The mixture A₄B₃ in a three-dimensional trap, with Gaussian forces

Four bosons A of mass 1 and three bosons B of mass 1 move in ℝ³, each with p²/2m + ½mx² (ħ = ω = 1). A pair at distance r has V = exp(−r²/4) for AA, V = −2 exp(−r²/4) for AB and V = 0.5 exp(−r²/4) for BB. E is the ground-state energy.

Bounds, including those on the pairs' levels, are rounded outwards (lower ones down, upper ones up). The gap and percentages come from the printed numbers.

The total mass is 4 + 3 = 7. Post's identity makes H − 3/2 a sum of pair terms ½wp² + ½kr² + V, with k = mm′/7 and w = (m + m′)²/(7mm′). Bazley's projection certifies their levels.
pair | number | k | w | √(wk) | first order | level ≥
AA | 6 | 1/7 | 4/7 | 0.2857 | 0.4286 + 0.5443 | 0.8662
AB | 12 | 1/7 | 4/7 | 0.2857 | 0.4286 − 1.0887 | −0.9049
BB | 3 | 1/7 | 4/7 | 0.2857 | 0.4286 + 0.2722 | 0.6752
So E ≥ 1.5 + 6 × 0.8662 − 12 × 0.9049 + 3 × 0.6752 = −2.1360.

The internal kinetic energy of A₄ and B₃ can be reshared, since any normalized mix of pᵢ − P/N, pⱼ − P′/N′ and two species' relative momentum is conjugate to r, with P and P′ their total momenta. A share s from N bosons of total mass M gives like pairs w = 4s/M, and n unlike pairs √w = Σ√(s(N − 1)²/Mn) + √((M + M′)²/7MM′n). A gives 0.066 (was 4/7) to AA and 0.934 (was 3/7) to AB; B gives 0.975 (was 4/7) to AB and 0.025 (was 3/7) to BB (0.44 s to optimize).
pair | w, rounded down | √(wk) | first order | level ≥
AA | 0.066 × 1 ≥ 0.066000 | 0.09710 | 0.1457 + 0.7902 | 0.7178
AB | [√(0.934 × 3/16) + √(0.975 × 1/9) + √(7/144)]² ≥ 0.93721 | 0.3659 | 0.5489 − 0.9520 | −0.6389
BB | 0.025 × 4/3 ≥ 0.033333 | 0.06901 | 0.1035 + 0.4214 | 0.4813
Now E ≥ 1.5 + 6 × 0.7178 − 12 × 0.6389 + 3 × 0.4813 = −0.4161.

From above take exp(−½Σar²), with a = 0.092 for AA, 0.3 for AB and 0.14 for BB. A pair has ⟨r²⟩ = (3/2)R and ⟨exp(−r²/4)⟩ = (1 + R/4)^(−3/2), where R is its resistance in a network of conductances a. Modes within A have stiffness 4 × 0.092 + 3 × 0.3 = 1.268 and within B have stiffness 4 × 0.3 + 3 × 0.14 = 1.62. Energies are rounded up.
pair | R | (3/4)a(1/m + 1/m′) | (3/4)kR | ⟨V⟩ | all such pairs
AA | 2/1.268 ≈ 1.5773 | 0.1380 | 0.1690 | 0.6074 | 5.4864
AB | (3/4)/1.268 + (2/3)/1.62 + 1/3.600 ≈ 1.2808 | 0.4500 | 0.1373 | −1.3184 | −8.7732
BB | 2/1.62 ≈ 1.2346 | 0.2100 | 0.1323 | 0.3340 | 2.0289
With the centre of mass, E ≤ 0.2421.

So −0.4161 ≤ E ≤ 0.2421. The gap 0.6582 is 3.2% of the trial state's Σ|⟨V⟩| = 20.5, and resharing closed 72% of Post's. Gaussians of the unrounded widths overshoot the reshared levels by totals of 0.5399 for AA, 0.0793 for AB and 0.0158 for BB, leaving 0.0232 for the trial state's extra kinetic energy and rounding. Attraction wins, as E is below the free 10.5. Without the trap this state has internal energy −4.316 or less, so some of the atoms bind by themselves.

Changing only AB gives:
V for AB | A's share to AB | Post | reshared | upper
2 exp(−r²/4) | 0.44 | 22.042 | 22.053 | 23.611
−exp(−r²/4) | 0.887 | 6.436 | 7.334 | 7.759
−4 exp(−r²/4) | 0.966 | −20.880 | −17.704 | −16.729